²³F in Elliott's model with Majorana exchange, spin–orbit coupling and pairing: Casimir bounds

²³F is modelled as one proton and six neutrons in the sd shell, a finite basis of six oscillator orbitals, outside ¹⁶O. In MeV,
H = −0.02 Q·Q − 0.5 M − 0.5 Σl·s − 0.2 P,
where Q = Σ √(16π/5) r²Y₂ is Elliott's quadrupole operator within the shell (oscillator length 1), M sums the exchange of positions over all pairs, Σl·s is the spin–orbit coupling, and P is isovector pairing, which has the eigenvalue 6 on one fully coherent L = S = 0 pair. Bound the ground-state energy E.

Bounds are rounded outwards (lower ones down, upper ones up). Gaps come from the printed numbers.

E is at least the sum of the terms' separate minima, which group theory bounds. Q·Q = 4C − 3L(L + 1) ≤ 4C, with the SU(3) Casimir C = λ² + μ² + λμ + 3λ + 3μ. The orbital symmetry is a Young diagram of 7 boxes, with at most four columns (for the four spin–isospin states), the first two holding at least 6. Its greatest C comes from giving its rows to orbitals (n_z, n_x, n_y) in an extreme order, with λ = Σ(n_z − n_x) and μ = Σ(n_x − n_y). For [3 2 2],
3·(2,0,0) + 2·(1,1,0) + 2·(1,0,1) = (10, 2, 2), so (λ, μ) = (8, 0) and C = 88.
Another order gives 3·(2,0,0) + 2·(1,1,0) + 2·(0,2,0) = (8, 6, 0), so (λ, μ) = (2, 6) and C = 76.
M is fixed by the diagram, as pairs in a row minus pairs in a column: 5 − 6 = −1.
The six diagrams are:
diagram | quanta | (λ, μ) | C | M | −0.08 C − 0.5 M
[3 2 2] | (10, 2, 2) | (8, 0) | 88 | −1 | −6.54
[3 2 1 1] | 3·(2,0,0) + 2·(1,1,0) + (1,0,1) + (0,2,0) = (9, 4, 1) | (5, 3) | 73 | −3 | −4.34
[2 2 2 1] | 2·(2,0,0) + 2·(1,1,0) + 2·(0,2,0) + (1,0,1) = (7, 6, 1) | (1, 5) | 49 | −6 | −0.92
[3 1 1 1 1] | 3·(2,0,0) + (1,1,0) + (1,0,1) + (0,2,0) + (0,1,1) = (8, 4, 2) | (4, 2) | 46 | −7 | −0.18
[2 2 1 1 1] | 2·(2,0,0) + 2·(1,1,0) + (1,0,1) + (0,2,0) + (0,1,1) = (7, 5, 2) | (2, 3) | 34 | −9 | 1.78
[2 1 1 1 1 1] | 2·(2,0,0) + (1,1,0) + (1,0,1) + (0,2,0) + (0,1,1) + (0,0,2) = (6, 4, 4) | (2, 0) | 10 | −14 | 6.2

Next, l·s is 1 in d5/2, 0 in s1/2 and −3/2 in d3/2. Filling in that order with protons and with neutrons, Σl·s ≤ [1·1] + [6·1] = 7. The SO(5) quasi-spin Casimir gives P = (7 − v)(23 − v)/8 + [t(t + 1) − T(T + 1)]/2, when v nucleons of isospin t are unpaired. For T ≥ 5/2, its greatest values are 25/2 at (v, t, T) = (1, 1/2, 5/2), 9 at (1, 1/2, 7/2), 15/2 at (3, 3/2, 5/2), 6 at (3, 1/2, 5/2) and 9/2 at (5, 5/2, 5/2). Together, E ≥ −6.54 − 0.5·7 − 0.2·(25/2) = −12.54 MeV.

The density-matrix conditions DQG (⟨O†O⟩ ≥ 0 for O quadratic in the nucleon operators) and T1, T2 (⟨O†O + OO†⟩ ≥ 0 for cubic O), averaged over isospin with ⟨T²⟩ ≥ 35/4, treat the terms together. The caps Q·Q ≤ 352, M ≤ −1, Σl·s ≤ 7 and P ≤ 25/2 can be added to them. Gaps to the best upper bound are shares of the quadrupole energy's cap, 7.04 MeV, and the relaxations' means are uncertified.
method | bound | gap | ⟨Q·Q⟩ | ⟨M⟩ | ⟨Σl·s⟩ | ⟨P⟩ | time
separate minima | ≥ −12.54 | 61% | – | – | – | – | –
DQG | ≥ −13.68 | 77% | 464.13 | 1.64 | 1.06 | 15.23 | 80 ms
DQG, caps | ≥ −11.26 | 42% | 352.00 | −1.00 | 4.42 | 12.50 | 90 ms
DQG, T1, T2 | ≥ −11.32 | 43% | 390.02 | 0.86 | 1.50 | 11.69 | 0.9 s
DQG, T1, T2, caps | ≥ −10.39 | 30% | 350.48 | −1.00 | 3.01 | 11.87 | 0.9 s
Hartree–Fock | ≤ −6.67 | – | 293.25 | −1.19 | 1.40 | 3.50 | 0.2 s
diagonalization | ≤ −8.28 | – | 317.53 | −1.19 | 1.49 | 8.94 | 50 ms

The DQG optimum exceeds Q·Q's cap by 112.13, M's cap by 2.64 and P's cap by 2.73. Adding one cap alone raises its bound to −12.29 for Q·Q, −11.59 for M and −13.34 for P, and the other changes nothing to these digits. With T1 and T2, the optimum exceeds Q·Q's cap by 38.02 and M's cap by 1.86. Bounding only the mean of T² admits states of lower isospin, for which these caps needn't hold. In the best trial state, the terms fall short of their caps by 0.02·(352 − 317.53) ≈ 0.69 MeV (Q·Q), 0.5·(−1 − (−1.19)) ≈ 0.10 MeV (M), 0.5·(7 − 1.49) ≈ 2.76 MeV (Σl·s) and 0.2·(12.5 − 8.94) ≈ 0.71 MeV (P). In all, −10.39 ≤ E ≤ −8.28 MeV, with the lower bound from the row for DQG, T1, T2 and caps, whose own certificate isn't printed. Since no other term can pass its cap, the ground state has ⟨Q·Q⟩ ≥ (8.28 − 0.5·(−1) − 0.5·7 − 0.2·(25/2))/0.02 ≥ 139.